Three lower bounds compared for a quadratic-plus-quartic potential in three dimensions

(a) A particle in three dimensions has H = −∇² + V with V = 4r⁴ + r²/4 (ħ²/2m = 1). E₀ is its lowest energy with angular momentum ℓ = 1. Bound E₀ by a solvable potential, by a factorization and by Temple's inequality.
(b) As in (a), with V = 4r⁴ + 4r².

Bounds are rounded outwards (lower ones down, upper ones up). Gaps, percentages and ratios of misses come from the rounded numbers as printed.

(a) Writing ψ = rYf(r), with Y a spherical harmonic, makes f a radial function in 5 dimensions, with ∇²f = f″ + 4f′/r and weight r⁴.

The harmonic potential V₀ = 25r²/4 has levels eₙ = (5/2)(4n + 5). Since
  V − V₀ + 9/4 = 4r⁴ − 6r² + 9/4 = 4(r² − 3/4)² ≥ 0
min–max gives E₀ ≥ 25/2 − 9/4 = 41/4.

For real W(r), integrating ‖f′ + Wf‖² by parts gives H = A†A + U, with A = d/dr + W and U = V + div W − W², where div W = W′ + 4W/r (it is enough to treat f that vanish near r = 0). As A†A ≥ 0, E₀ ≥ inf U, and a number lies under U if the difference can be written with no negative term. With W = br² + a, U = (4 − b²)r⁴ + (1/4 − 2ab)r² + 6br − a² + 4a/r, and inf U is largest near a = 1.00 and b = 1.97. For W = 31r²/16 + 17/16,
  div W = 93r/8 + 17/(4r) and W² = 961r⁴/256 + 527r²/128 + 289/256
  U = 63r⁴/256 − 495r²/128 + 93r/8 − 289/256 + 17/(4r)
  r(U − 177/16) = 63r⁵/256 − 495r³/128 + 93r²/8 − 3121r/256 + 17/4 = (r − 1)²[(r − 3/2)²(63r/256 + 315/256) + 9r/1024 + 221/1024] + (121/64)(r − 9/11)² ≥ 0
so E₀ ≥ 177/16 > 11.06.

Let E₁ be the next level in this sector. The harmonic potential V₀ = 9r² has levels eₙ = 3(4n + 5). Since
  V − V₀ + 29/6 = 4r⁴ − 35r²/4 + 29/6 = 4(r² − 35/32)² + 37/768 ≥ 0
min–max gives E₁ ≥ 27 − 29/6 = 133/6. If E₁ ≥ ρ, then (H − E₀)(H − ρ) ≥ 0, so a state of mean energy η < ρ and variance σ² gives Temple's bounds η − σ²/(ρ − η) ≤ E₀ ≤ η.

For f = φ = e^(−3r²/2), (H − 15)f = (4r⁴ − 35r²/4)φ. Averaging over the normalized φ², ⟨rⁿ⁺²⟩/⟨rⁿ⟩ = (n + 5)/6, so ⟨r²⟩ = 5/6, ⟨r⁴⟩ = 35/36, ⟨r⁶⟩ = 35/24 and ⟨r⁸⟩ = 385/144. Then
  (f, (H − 15)f) = ⟨4r⁴ − 35r²/4⟩ = 35/9 − 175/24 = −245/72
  ‖(H − 15)f‖² = ⟨16r⁸ − 70r⁶ + 1225r⁴/16⟩ = 385/9 − 1225/12 + 42875/576 = 2905/192
so η = 15 − 245/72 = 835/72 and σ² = 2905/192 − (245/72)² = 9205/2592. Thus E₀ ≥ 835/72 − (9205/2592)/(133/6 − 835/72) > 11.26.

So 11.26 ≤ E₀ ≤ 11.60, a gap of 3.0% of the height above the bottom of the well. Numerically (uncertified) E₀ ≈ 11.493. On the same scale the lower bounds 10.25, 11.06 and 11.26 miss it by 11%, 3.8% and 2.0%, and the upper by 0.93%. Here Temple's inequality comes 0.433/0.233 ≈ 1.9 times closer than the factorization.

(b) The harmonic potential V₀ = 100r²/9 has levels eₙ = (10/3)(4n + 5). Since
  V − V₀ + 19/6 = 4r⁴ − 64r²/9 + 19/6 = 4(r² − 8/9)² + 1/162 ≥ 0
min–max gives E₀ ≥ 50/3 − 19/6 = 27/2.

With W = br² + ar, U = (4 − b²)r⁴ − 2abr³ + (4 − a²)r² + 6br + 5a, and inf U is largest near a = 2.81 and b = 0.567. For W = 3r²/5 + 14r/5,
  div W = 18r/5 + 14 and W² = 9r⁴/25 + 84r³/25 + 196r²/25
  U = 91r⁴/25 − 84r³/25 − 96r²/25 + 18r/5 + 14
  U − 14 = 91r⁴/25 − 84r³/25 − 96r²/25 + 18r/5 = r(r − 1)²(91r/25 + 311/100) + (81/100)r(r − 7/9)² ≥ 0
so E₀ ≥ 14.

The harmonic potential V₀ = 16r² has levels eₙ = 4(4n + 5). Since
  V − V₀ + 9 = 4r⁴ − 12r² + 9 = 4(r² − 3/2)² ≥ 0
min–max gives E₁ ≥ 36 − 9 = 27.

For f = φ = e^(−7r²/4), (H − 35/2)f = (4r⁴ − 33r²/4)φ. Averaging over the normalized φ², ⟨rⁿ⁺²⟩/⟨rⁿ⟩ = (n + 5)/7, so ⟨r²⟩ = 5/7, ⟨r⁴⟩ = 5/7, ⟨r⁶⟩ = 45/49 and ⟨r⁸⟩ = 495/343. Then
  (f, (H − 35/2)f) = ⟨4r⁴ − 33r²/4⟩ = 20/7 − 165/28 = −85/28
  ‖(H − 35/2)f‖² = ⟨16r⁸ − 66r⁶ + 1089r⁴/16⟩ = 7920/343 − 2970/49 + 5445/112 = 60885/5488
so η = 35/2 − 85/28 = 405/28 and σ² = 60885/5488 − (85/28)² = 5155/2744. Thus E₀ ≥ 405/28 − (5155/2744)/(27 − 405/28) > 14.314.

So 14.314 ≤ E₀ ≤ 14.465, a gap of 1.0% of the height above the bottom of the well. Numerically (uncertified) E₀ ≈ 14.4073. On the same scale the lower bounds 13.500, 14.000 and 14.314 miss it by 6.3%, 2.8% and 0.65%, and the upper by 0.40%. Here Temple's inequality comes 0.4073/0.0933 ≈ 4.4 times closer than the factorization.